A Schur complement for hard-core bosons on a graph of six sites and seven bonds

The bonds ⟨ij⟩ are 1–2, 2–3, 2–4, 3–4, 3–5, 4–5, 5–6. N bosons, at most one to a site, have H = Σ [V nᵢnⱼ − t(bᵢ†bⱼ + bⱼ†bᵢ)]. Enclose the lowest eigenvalue E₀ for
  (a) N = 2; t = 1; V = −4
  (b) N = 2; t = 1; V = −1
  (c) N = 2; t = 1; V = −2

Bounds, including intermediate ones, are rounded outwards (lower ones down, upper ones up). Percentages come from the rounded numbers as printed.

(a) No off-diagonal element is positive, so by Perron–Frobenius some ground state is nonnegative and has every symmetry. Up to the site permutations (3 4) and (1 6)(2 5), the amplitudes (with their weights) are ψ₁ on 110000 (2), ψ₂ on 101000 (4), ψ₃ on 100010 (2), ψ₄ on 100001 (1), ψ₅ on 011000 (4), ψ₆ on 010010 (1), ψ₇ on 001100 (1). The weight w counts the configurations that share an amplitude. H is symmetric for the squared norm Σ wψ², and ⟨H⟩ = Σ wψ(Hψ)/Σ wψ². On the amplitudes, H acts as
  (Hψ)₁ = −4ψ₁ − 2ψ₂
  (Hψ)₂ = −ψ₁ − ψ₂ − ψ₃ − ψ₅
  (Hψ)₃ = −2ψ₂ − ψ₄ − ψ₆
  (Hψ)₄ = −2ψ₃
  (Hψ)₅ = −ψ₂ − 5ψ₅ − ψ₆ − ψ₇
  (Hψ)₆ = −2ψ₃ − 4ψ₅
  (Hψ)₇ = −4ψ₅ − 4ψ₇

Single out ψ₅, which has the lowest diagonal entry. Call its index a, and write Hₐₖ for the coefficient of ψₖ in (Hψ)ₐ. The block Q of the other amplitudes has no positive off-diagonal element. So for any positive vector u, it exceeds the diagonal matrix of the ratios dₖ = (Qu)ₖ/uₖ by a sum of squares. Eliminating those amplitudes then proves H ≥ E, if E is below every dₖ and Σₖ HₐₖHₖₐ/(dₖ − E) ≤ Hₐₐ − E. With u = (1, …, 1) the ratios are −6, −3, −4, −2, −2, −4, and E = −7.24 passes:
  1/(−3 + 7.24) + 4/(−2 + 7.24) + 4/(−4 + 7.24) ≤ 2.2338 ≤ −5 + 7.24 = 2.24.

With u = (2, 2, 2, 1, 5, 10) the ratios are −6, −3, −5, −4, −4/5, −4, and E = −7.15 passes:
  1/(−3 + 7.15) + 4/(−4/5 + 7.15) + 4/(−4 + 7.15) ≤ 2.1408 ≤ −5 + 7.15 = 2.15.

For an upper bound, ψ = (2, 3, 2, 1, 13, 8, 17) has Hψ = (−14, −20, −15, −4, −93, −56, −120) and ⟨H⟩ = (−56 − 240 − 60 − 4 − 4836 − 448 − 2040)/(8 + 36 + 8 + 1 + 676 + 64 + 289) = −3842/541 ≤ −7.1016. Second-order perturbation theory, Hₐₐ − Σₖ HₐₖHₖₐ/(Hₖₖ − Hₐₐ), gives −5 − 1/4 − 4/5 − 4 = −10.05, provably too low.

Hence −7.15 ≤ E₀ ≤ −7.1016, a gap of 1.6% of the trial energy's depth below the best unsymmetrized configuration (at −4). Numerically (uncertified) E₀ ≈ −7.1045, so the lower bound has 94% of the slack.

(b) Now
  (Hψ)₁ = −ψ₁ − 2ψ₂
  (Hψ)₂ = −ψ₁ − ψ₂ − ψ₃ − ψ₅
  (Hψ)₃ = −2ψ₂ − ψ₄ − ψ₆
  (Hψ)₄ = −2ψ₃
  (Hψ)₅ = −ψ₂ − 2ψ₅ − ψ₆ − ψ₇
  (Hψ)₆ = −2ψ₃ − 4ψ₅
  (Hψ)₇ = −4ψ₅ − ψ₇

Single out ψ₅. With u = (1, …, 1) the ratios are −3, −3, −4, −2, −2, −1, and E = −4.92 passes:
  1/(−3 + 4.92) + 4/(−2 + 4.92) + 4/(−1 + 4.92) ≤ 2.9112 ≤ −2 + 4.92 = 2.92.

With u = (4, 6, 6, 3, 12, 12) the ratios are −4, −8/3, −9/2, −4, −1, −1, and E = −4.68 passes:
  1/(−8/3 + 4.68) + 4/(−1 + 4.68) + 4/(−1 + 4.68) ≤ 2.6707 ≤ −2 + 4.68 = 2.68.

For an upper bound, ψ = (2, 4, 4, 2, 8, 9, 9) has Hψ = (−10, −18, −19, −8, −38, −40, −41) and ⟨H⟩ = (−40 − 288 − 152 − 16 − 1216 − 360 − 369)/(8 + 64 + 32 + 4 + 256 + 81 + 81) = −2441/526 ≤ −4.6406. Second-order perturbation theory gives −2 − 1 − 2 − 4 = −9, provably too low.

Hence −4.68 ≤ E₀ ≤ −4.6406, a gap of 1.1% of the trial energy's depth below the best unsymmetrized configuration (at −1). Numerically E₀ ≈ −4.6442, so the lower bound has 91% of the slack.

(c) Now
  (Hψ)₁ = −2ψ₁ − 2ψ₂
  (Hψ)₂ = −ψ₁ − ψ₂ − ψ₃ − ψ₅
  (Hψ)₃ = −2ψ₂ − ψ₄ − ψ₆
  (Hψ)₄ = −2ψ₃
  (Hψ)₅ = −ψ₂ − 3ψ₅ − ψ₆ − ψ₇
  (Hψ)₆ = −2ψ₃ − 4ψ₅
  (Hψ)₇ = −4ψ₅ − 2ψ₇

Single out ψ₅. With u = (1, …, 1) the ratios are −4, −3, −4, −2, −2, −2, and E = −5.61 passes:
  1/(−3 + 5.61) + 4/(−2 + 5.61) + 4/(−2 + 5.61) ≤ 2.5993 ≤ −3 + 5.61 = 2.61.

With u = (2, 3, 3, 2, 7, 10) the ratios are −5, −8/3, −5, −3, −6/7, −2, and E = −5.42 passes:
  1/(−8/3 + 5.42) + 4/(−6/7 + 5.42) + 4/(−2 + 5.42) ≤ 2.4095 ≤ −3 + 5.42 = 2.42.

For an upper bound, ψ = (2, 3, 3, 1, 9, 8, 11) has Hψ = (−10, −17, −15, −6, −49, −42, −58) and ⟨H⟩ = (−40 − 204 − 90 − 6 − 1764 − 336 − 638)/(8 + 36 + 18 + 1 + 324 + 64 + 121) = −1539/286 ≤ −5.3811. Second-order perturbation theory gives −3 − 1/2 − 4/3 − 4 ≈ −8.833, provably too low.

Hence −5.42 ≤ E₀ ≤ −5.3811, a gap of 1.2% of the trial energy's depth below the best unsymmetrized configuration (at −2). Numerically E₀ ≈ −5.3844, so the lower bound has 92% of the slack.